A sum of squares for a Heisenberg magnet on a strip of six triangles

Site i has spin sᵢ and spin vector Sᵢ (ħ = 1). Enclose the lowest eigenvalue E₀ of
  H = S₁·S₂ + S₁·S₃ + S₂·S₃ + S₂·S₄ + S₃·S₄ + 4S₃·S₅ + 4S₄·S₅ + 4S₄·S₆ + S₅·S₆ + S₅·S₇ + S₆·S₇ + S₆·S₈ + S₇·S₈, with all spins 1/2

Bounds are rounded outwards (lower ones down, upper ones up). Percentages come from the rounded numbers as printed.

The aim is to write the energy as a constant plus squares A†A, whose means cannot be negative. Write [i j] for 4Sᵢ·Sⱼ. For spins ½, [i j]² = 3 − 2[i j] and [i j][j k] + [j k][i j] = 2[i k]. H is unchanged by the site permutation (1 8)(2 7)(3 6)(4 5). Average the ground state over the group that this generates, and write ≃ between operators that then have equal means. Let K = 4H ≃ 2[1 2] + 2[1 3] + 2[2 3] + 2[2 4] + 2[3 4] + 8[3 5] + 4[4 5], and take
  A₁ = 3 + [6 7] + [6 8] + [7 8]
    A₁² = 18 + 6[6 7] + 6[6 8] + 6[7 8] ≃ 18 + 6[2 3] + 6[1 3] + 6[1 2]
  A₂ = [3 4] − 4[3 7] − 3[5 7]
    A₂² = 78 − 2[3 4] − 8[4 7] − 6[3 4][5 7] − 32[3 7] + 24[3 5] − 18[5 7] ≃ 78 − 2[3 4] − 8[2 5] − 6[2 4][5 6] − 32[2 6] + 24[3 5] − 18[2 4]
  A₃ = 24 + [3 4] + 8[3 5] + 3[4 5] + 2[5 7]
    A₃² = 810 + 94[3 4] + 262[3 5] + 142[4 5] + 88[5 7] + 4[3 4][5 7] + 32[3 7] + 12[4 7] ≃ 810 + 94[3 4] + 262[3 5] + 142[4 5] + 88[2 4] + 4[2 4][5 6] + 32[2 6] + 12[2 5]
Let W = 12A₁² + A₂² + A₃², and compare it with the energy term by term:
operator | coefficient in W | in 36K
[1 2] | 12·6 = 72 | 72
[1 3] | 12·6 = 72 | 72
[2 3] | 12·6 = 72 | 72
[2 4] | −18 + 88 = 70 | 72
[3 4] | −2 + 94 = 92 | 72
[3 5] | 24 + 262 = 286 | 288
[4 5] | 142 | 144
[2 5] | −8 + 12 = 4 | 0
[2 4][5 6] | −6 + 4 = −2 | 0
[2 6] | −32 + 32 = 0 | 0
1 | 12·18 + 78 + 810 = 1104 | 0
So 36K ≃ W − 1104 + 2[2 4] − 20[3 4] + 2[3 5] + 2[4 5] − 4[2 5] + 2[2 4][5 6]. As ⟨W⟩ ≥ 0 and each bracket is −3 or 1, 4E₀ ≥ (−1104 − 6 − 20 − 6 − 6 − 4 − 6)/36 = −32.

For an upper bound, take 4a + b, where a = (1,2)(3,5)(4,6)(7,8), b = (1,2)(3,6)(4,5)(7,8) are products of singlets (↑↓ − ↓↑)/√2. Between two of them, Sᵢ·Sⱼ is −3/4 or 3/4 times the overlap if their bonds link i to j in an odd or even number of steps, and otherwise 0. So
  ⟨a|H|a⟩ = (3/4)(−1 − 4 − 4 − 1) = −15/2
  ⟨a|b⟩ = 1/2, ⟨a|H|b⟩ = (3/8)(−1 + 1 − 4 − 4 − 4 + 1 − 1) = −9/2
  ⟨b|H|b⟩ = (3/4)(−1 − 4 − 1) = −9/2
and ⟨H⟩ = [16·(−15/2) + 8·(−9/2) − 9/2]/[16 + 8·(1/2) + 1] = −107/14 ≤ −7.6428.

Hence −8 ≤ E₀ ≤ −7.6428, a gap of 4.7% of the trial energy's depth below the spectrum's mean (at 0). Numerically (uncertified) E₀ ≈ −7.7365, so the lower bound has 74% of the slack.